SU(2) fermions at fillings 1/2, 2/3 and 11/10 of the n = 1 Landau level, with dipolar repulsion

Fermions with two degenerate flavours on the infinite plane are confined to the n = 1 Landau level, with ν particles per flux quantum. Lengths are in magnetic lengths. Parallel dipoles stand side by side in a frozen Gaussian transverse state with oscillator length 0.2. The net contact term is tuned to zero, and the rest falls as 1/r³. The pair potential is v(r) = (4/√π) ∫₀^∞ s² exp(−s²r²) ds/(1 + 0.08s²)^(3/2). The level's form factor is F = 1 − (1/2)x, with x = k². We bound ε, the least interaction energy per particle less the uniform mean field, over all flavour states, in this projected model.

Bounds are rounded outwards: lower ones and their terms down, and upper ones (the trial states' energies) up. Gaps and percentages come from the printed numbers.

The guiding centres Rⱼ have a structure factor s = ⟨|Σⱼ exp(ik·Rⱼ)|²⟩/N ≥ 0, averaged over angles and without the mean density's peak. Write x = k² and [f] = ∫s f exp(−x/2) dx. A particle has on average aₘ = 2ν − 2(−1)ᵐ + [Lₘ] ≥ 0 partners of relative angular momentum m, with Laguerre's Lₘ(x). Swapping a pair's flavours gives −(−1)ᵐ, so the SU(2) generators' structure factor, also nonnegative, has moments [Lₘ]′ = 3 − (3/2)aₘ for even m and −3 + (1/2)aₘ for odd m. Pairs of holes can't be negative in number either, so aₘ ≥ 12 − 12/ν for odd m and 4 − 4/ν for even m. With U = (1 − (1/2)x)² v̂/(4π), ε = ε₀ + [U]/2, where ε₀ = −½∫U exp(−x/2) dx = −1.24360, rounded down. Since s ≥ 0, any W ≤ U has [W] ≤ [U], and any Y ≥ 0 has [Y] ≥ 0. A certificate is a W whose moment the constraints bound from below. Interval arithmetic proves each inequality for all x > 0.

ν = 1/2.
W = 0.5515L₀ + 0.547L₂ + 0.042L₃ = 1.1405 − 1.22x + 0.673x²/2 − 0.042x³/6 ≤ U
Y = 0.001L₀ ≥ 0

x | 0.5 | 1 | 2.4 | 4 | 7 | 10.6 | 15
U | 0.944 | 0.391 | 0.055 | 1.248 | 6.792 | 17.72 | 35.84
W | 0.614 | 0.250 | 0.054 | 1.197 | 6.688 | 17.68 | 34.93
Y | 0.001 | 0.001 | 0.001 | 0.001 | 0.001 | 0.001 | 0.001

So [W] − [Y]′ = 2.11 − 2.281ν + 0.553a₀ + 0.547a₂ + 0.042a₃, and ε ≥ −1.2436 + 0.4847 = −0.7589.

ν = 2/3.
W = 0.54L₀ + 0.533L₂ + 0.035L₃ = 1.108 − 1.171x + 0.638x²/2 − 0.035x³/6 ≤ U

x | 0.5 | 1 | 2.3 | 4 | 7 | 13.1
U | 0.944 | 0.391 | 0.031 | 1.248 | 6.792 | 27.46
W | 0.602 | 0.250 | 0.031 | 1.155 | 6.541 | 27.40

So [W] = 2.076 − 2.216ν + 0.54a₀ + 0.533a₂ + 0.035a₃, and ε ≥ −1.2436 + 0.2993 = −0.9443.

ν = 11/10.
W = 0.42875L₀ − 0.00005L₁ + 0.4306L₂ − 0.00005L₃ − 0.0003L₄ + 0.00235L₅ = 0.8613 − 0.87155x + 0.45215x²/2 − 0.02225x³/6 + 0.01145x⁴/24 − 0.00235x⁵/120 ≤ U
Y = 0.0003L₀ − 0.0001L₁ + 0.0002L₂ − 0.0001L₃ + 0.0002L₄ − 0.0001L₅ = 0.0004 − 0.0003x + 0.0001x²/2 + 0.0003x³/6 − 0.0003x⁴/24 + 0.0001x⁵/120 ≥ 0

x | 0.5 | 1 | 1.4 | 2 | 4 | 7.5 | 10 | 16.7
U | 0.9437 | 0.3914 | 0.1350 | 0 | 1.248 | 8.060 | 15.63 | 43.98
W | 0.4816 | 0.2126 | 0.0758 | −0.0002 | 0.8570 | 6.522 | 13.86 | 43.76
Y | 0.0003 | 0.0002 | 0.0002 | 0.0002 | 0.0009 | 0.0023 | 0.0107 | 0.3524

So [W] − [Y]′ ≥ 0.13112 + 0.4292(a₀ − 4/11) + 0.4309(a₂ − 4/11) + 0.0024(a₅ − 12/11), and ε ≥ −1.24360 + 0.06556 = −1.17804.

Upper bounds come from Hartree–Fock states with full flavours and one partly filled. Uniform occupation f of a flavour gives its particles fε₀. Each crystal starts as named and is iterated towards self-consistency, which changes its pattern where marked. One crystal that converged poorly is left out.

State | ν = 1/2 | ν = 2/3 | ν = 11/10
uniform occupation | −0.621 | −0.829 | −1.1418
stripes | −0.684 (period 5) | −0.867 (period 4.9) | −1.1466 (period 5.5)
triangular Wigner crystal | −0.662 | −0.869 (of holes) | −1.1476
triangular crystal of 2-particle bubbles | −0.684 | −0.869 (of holes) | −1.1474 (relaxed to a honeycomb)
triangular crystal of 3-particle bubbles | −0.675 | – | –

Optimized lower bounds follow, first from the pair constraints up to a given m, and last with one group of them left out.

Constraints | ν = 1/2 | ν = 2/3 | ν = 11/10 | Time
s ≥ 0 alone | −1.244 | −1.244 | −1.2436 | –
m ≤ 1 | −1.244 | −1.244 | −1.2436 | 0.04 s
m ≤ 3 | −0.756 | −0.944 | −1.1945 | 0.06 s
m ≤ 5 | −0.756 | −0.944 | −1.1770 | 0.07 s
m ≤ 7 | −0.756 | −0.944 | −1.1770 | 0.09 s
m ≤ 11 | −0.756 | −0.944 | −1.1769 | 0.2 s
m ≤ 15 | −0.756 | −0.943 | −1.1769 | 0.2 s
m ≤ 19 | −0.756 | −0.943 | −1.1768 | 0.3 s
m ≤ 19 without aₘ ≥ 0 | −1.244 | −1.244 | −1.1768 | –
m ≤ 19 without the flavour channel | −0.756 | −0.944 | −1.1769 | –
m ≤ 19 without hole pairs | – | – | −1.2436 | –

With gaps relative to the best trial energy:
At ν = 1/2, −0.756 ≤ ε ≤ −0.684 (11%); at maximal polarization, the pair constraints of the one partly filled flavour give ε ≥ −0.751.
At ν = 2/3, −0.943 ≤ ε ≤ −0.869 (8.5%); at maximal polarization, the pair constraints of the one partly filled flavour give ε ≥ −0.903.
At ν = 11/10, −1.1768 ≤ ε ≤ −1.1476 (2.5%); at maximal polarization, the pair constraints of the one partly filled flavour give ε ≥ −1.1478.

The first amplitudes at the relaxations' optima are uncertified, and 0 means under 0.0005.

m | 0 | 1 | 2 | 3 | 4 | 5 | 6 | 7
pseudopotential Vₘ | 0.836 | 0.174 | 0.669 | 0.117 | 0.0439 | 0.0236 | 0.0152 | 0.0109
ν = 1/2: aₘ with pair constraints | 0 | 1.19 | 0 | 0 | 1.27 | 5.24 | 0 | 0
in the best trial state | 0 | 1.46 | 0 | 1.64 | 0 | 2.28 | 0 | 2.47
ν = 2/3: aₘ with pair constraints | 0 | 2.30 | 0 | 0 | 3.93 | 1.62 | 0 | 2.59
in the best trial state | 0 | 2.52 | 0 | 2.19 | 0 | 2.54 | 0 | 2.81
ν = 11/10: aₘ with pair constraints | 0.36 | 3.99 | 0.36 | 2.93 | 2.95 | 1.09 | 1.43 | 5.72